Bounds on the spin states of a dimer of e_g ions with two electrons

The cluster has four orbitals and two electrons, with model parameters in eV:
- ions A and B: orbitals z² and x²−y² at ε = 0; U = 1.5, J = 0.3
Each atom has Σ εᵢnᵢ + U Σ nᵢ↑nᵢ↓, plus Kanamori's (U − 5J/2)nᵢnⱼ − 2J Sᵢ·Sⱼ + J(c†ᵢ↑c†ᵢ↓cⱼ↓cⱼ↑ + h.c.) for each pair of its orbitals. The hopping −t Σσ (c†ᵢσ cⱼσ + h.c.) has t = 0.6 for A(z²)–B(z²); t = 0.3 for A(x²−y²)–B(x²−y²).

E(S) is this finite model's lowest energy with total spin S. Which spin is lowest, and how much of the Hilbert space does a proof need?

Bounds are rounded outwards (lower ones down, upper ones up, after a tiny safety margin that can shift even round values). Differences and percentages come from the printed numbers.

Write n(s) for an atom with n electrons and spin s. The atomic multiplets used below are
- A and B: 0(0) at 0; 1(1/2) at 0; 2(1) at 0.6; 2(0) at 1.2 and 1.8

Sort the states of spin S into classes by the multiplet on each atom, merging classes that differ by a symmetry of the bond pattern. If a state's parts have lengths xₖ, then ⟨H⟩ ≥ Σ fₖxₖ² − 2Σ τₖₗxₖxₗ, where fₖ is class k's atomic energy and τₖₗ, for l < k, is the norm of the hopping between two classes. So this comparison matrix's lowest eigenvalue bounds E(S) from below. H also conserves the parity of the electron count in each of {A(z²), B(z²)} and {A(x²−y²), B(x²−y²)}, so each parity sector can have its own matrix, and E(S) is at least the least of their bounds. Numerically a lowest state lies in (even, even) for S = 0 and (odd, odd) for S = 1. There the matrix has three classes for S = 0 and two classes for S = 1.

class | A B | f | τ to earlier rows, S = 0 | τ to earlier rows, S = 1 | x² at the bound, S = 0 | true weight
1 | 1(1/2) 1(1/2) | 0 | – | – | 0.736 | 0.753
2 | 2(1) 0(0) | 0.6 | no such state | 0.900 to 1 | – | –
3 | 2(0) 0(0) | 1.2 | 0.949 to 1 | no such state | 0.166 | 0.167
4 | 2(0) 0(0) | 1.8 | 0.949 to 1 | no such state | 0.098 | 0.080

With their entries unrounded, the matrices' lowest eigenvalues are at least −0.798 and −0.649. Next, keep all states below a cut in f. Alone they give an upper bound. Keeping their coupling to the rest, whose own block is replaced by floors from its comparison matrix, gives a lower bound. For S = 0 the cut keeps 4 of 10 states. The last row is a verified diagonalization, and the others took 0.03 s in all.

method | E(0) | E(1)
classes by charge alone | ≥ −0.742 | ≥ −0.649
classes by multiplet | ≥ −0.798 | ≥ −0.649
classes by multiplet and parity | ≥ −0.798 | ≥ −0.649
cut at 1 eV | [−0.679, 0.001] | [−0.649, −0.648]
all states | [−0.6782, −0.6781] | [−0.6487, −0.6486]

For S = 0 the multiplet bound in the sector shown misses the last row's upper end by 0.1199 eV, or 18% of |E(0)|, which measures the gain from hopping. Making the true state's couplings between classes all negative changes nothing, so the slack comes from its parts not attaining the norms and floors. Finer classes needn't help: for S = 0, splitting the charge classes by multiplet lowers the bound. The ground state is a singlet, and the triplet is 29.4 to 29.6 meV higher. Given its upper bound, the rows down to classes by charge alone already exclude the other spin shown.

With every hopping scaled, the bound by multiplet and parity and a numerical eigenvector give these brackets.

factor | E(0) | E(1) | width/|E(0)|
0.25 | [−0.075, −0.060] | [−0.07501, −0.07499] | 25%
0.5 | [−0.263, −0.218] | [−0.24084, −0.24083] | 21%
1.5 | [−1.408, −1.213] | [−1.08294, −1.08293] | 16%
2 | [−2.046, −1.777] | [−1.52483, −1.52482] | 15%